An electron and a repulsive charge in a hard sphere with an electric field and a magnetic field

In atomic units and without spin, H = ½(p + A)² + 1/r + 30z, with A = 4(−y, x, 0), in the continuum ball r < 1, with ψ = 0 at its wall. Enclose E, the lowest level with L_z = −1. Levels are counted within that sector.

Bounds are rounded outwards (lower ones and floors down, upper ones up). Gaps come from the printed numbers.

Split off U = 30z + 8(x² + y²), which is at least −30 in the ball. The rest, including 4L_z, separates, and local energies bound its first levels:
level | orbital | at least | with U = −30
1 | 2p | 7.92 | −22.08
2 | 3d | 14.23 | −15.77
3 | 4f | 21.92 | −8.08
4 | 3p | 28.17 | −1.83
5 | 5g | 30.91 | 0.91
6 | 4d | 39.38 | 9.38
7 | 6h | 41.15 | 11.15
8 | 5f | 52.11 | 22.11

Try f = r(1 − r)Y(1, −1), where Y(ℓ, m) are normalized spherical harmonics with Condon–Shortley signs.
  zY(1, −1) = r[(√5/5)Y(2, −1)], and ⟨r⟩ = 5/8.
  (x² + y²)Y(1, −1) = r²[(4/5)Y(1, −1) − (2√14/35)Y(3, −1)], and ⟨r²⟩ = 5/12.
With ⟨½p²⟩ = 21/2 and ⟨1/r⟩ = 7/4, E ≤ 10.5 + 1.75 − 4 + 8/3 ≤ 10.92, and the variance is 112.3. Temple's bound E ≥ ⟨H⟩ − variance/(ρ − ⟨H⟩) needs a floor ρ under level 2 but above ⟨H⟩, and −15.77 is too low.

To raise it, replace U by sU − 30(1 − s), so that every level rises with s. A floor ρ for one level then stays valid at larger s. There, each negative root of (H − ρ)v = μ(H − ρ)²v in a basis gives a floor ρ + 1/μ for one of the levels below (Lehmann). With 105 polynomials, and each s chosen beforehand from their Ritz values:
s | floor used | new floors, from level 1 | seconds, given the matrices
0.3 | 22.11 for level 8 | −13.32, −6.33, 1.51, 7.49, 10.57, 18.81, 20.85 | 0.007
0.35 | 20.85 for level 7 | −12.04, −4.80, 3.10, 8.98, 12.18, 20.37 | 0.005
0.55 | 20.37 for level 6 | −7.30, 1.13, 9.39, 14.75, 18.60 | 0.005
0.65 | 18.60 for level 5 | −5.12, 3.96, 12.48, 17.54 | 0.005
0.8 | 17.54 for level 4 | −2.06, 8.04, 17.02 | 0.005
1 | 17.02 for level 3 | 1.74, 13.17 | 0.005
With ρ = 13.17 as the floor for level 2, the single function f gives E ≥ 10.917 − 112.3/2.253 ≥ −39. Three orthogonal functions, each normalized, do better:
function | row of H | row of H² | coefficient
r(1 − r)Y(1, −1) | 10.92, 8.66, −0.79 | 231.48, 256.82, 55.42 | 5
r²(1 − r)Y(2, −1) | 8.66, 17.83, 10.23 | 256.82, 653.71, 470.26 | −3
r³(1 − r)Y(3, −1) | −0.79, 10.23, 27.34 | 55.42, 470.26, 1380.72 | 1
That mixture has ⟨H⟩ ≈ 131.73/35 ≈ 3.76, ⟨H²⟩ ≈ 3079.15/35 ≈ 87.98 and variance 73.8, so −4.1 ≤ E ≤ 3.8.

Lehmann's lower bound is Temple's for the best mixture. Here it and Ritz's upper bound use polynomials in r, x, y and z that vanish at the wall, and Δ ≈ 11.4 is the distance to level 2.
degree | functions | Lehmann from 13.17 | Ritz | gap/Δ | seconds, given the matrices
2 | 1 | −39 | 11 | 4.4 | 0.003
3 | 3 | −2.3 | 5.1 | 0.65 | 0.004
4 | 6 | 1.2 | 2.8 | 0.14 | 0.004
5 | 10 | 1.67 | 1.98 | 0.027 | 0.004
6 | 15 | 1.731 | 1.781 | 0.0044 | 0.003
8 | 28 | 1.74155 | 1.74216 | 5.4e-5 | 0.004
10 | 45 | 1.741703 | 1.741723 | 1.8e-6 | 0.005
12 | 66 | 1.74171997 | 1.74172013 | 1.4e-8 | 0.006
The first floor, −15.77, is below E itself.

The best function has ⟨z⟩ ≈ −0.449 (f has 0) and ⟨x² + y²⟩ ≈ 0.220 (f has 0.333), and its largest weights are 0.4137 on Y(1, −1), 0.4106 on Y(2, −1), 0.1451 on Y(3, −1), 0.0272 on Y(4, −1) and 0.0032 on Y(5, −1) (uncertified).

Scaling the applied fields:
factor | steps in s | level 2's floor before | after | lower | upper
0.1 | 1 | 14.83 | 17.83 | 11.4424 | 11.4425
0.3 | 2 | 8.03 | 17.03 | 10.0002 | 10.0003
0.7 | 4 | −5.57 | 15.09 | 5.7115 | 5.7116
1 | 6 | −15.77 | 13.17 | 1.7417 | 1.7418
1.3 | 8 | −25.97 | 10.87 | −2.6164 | −2.6163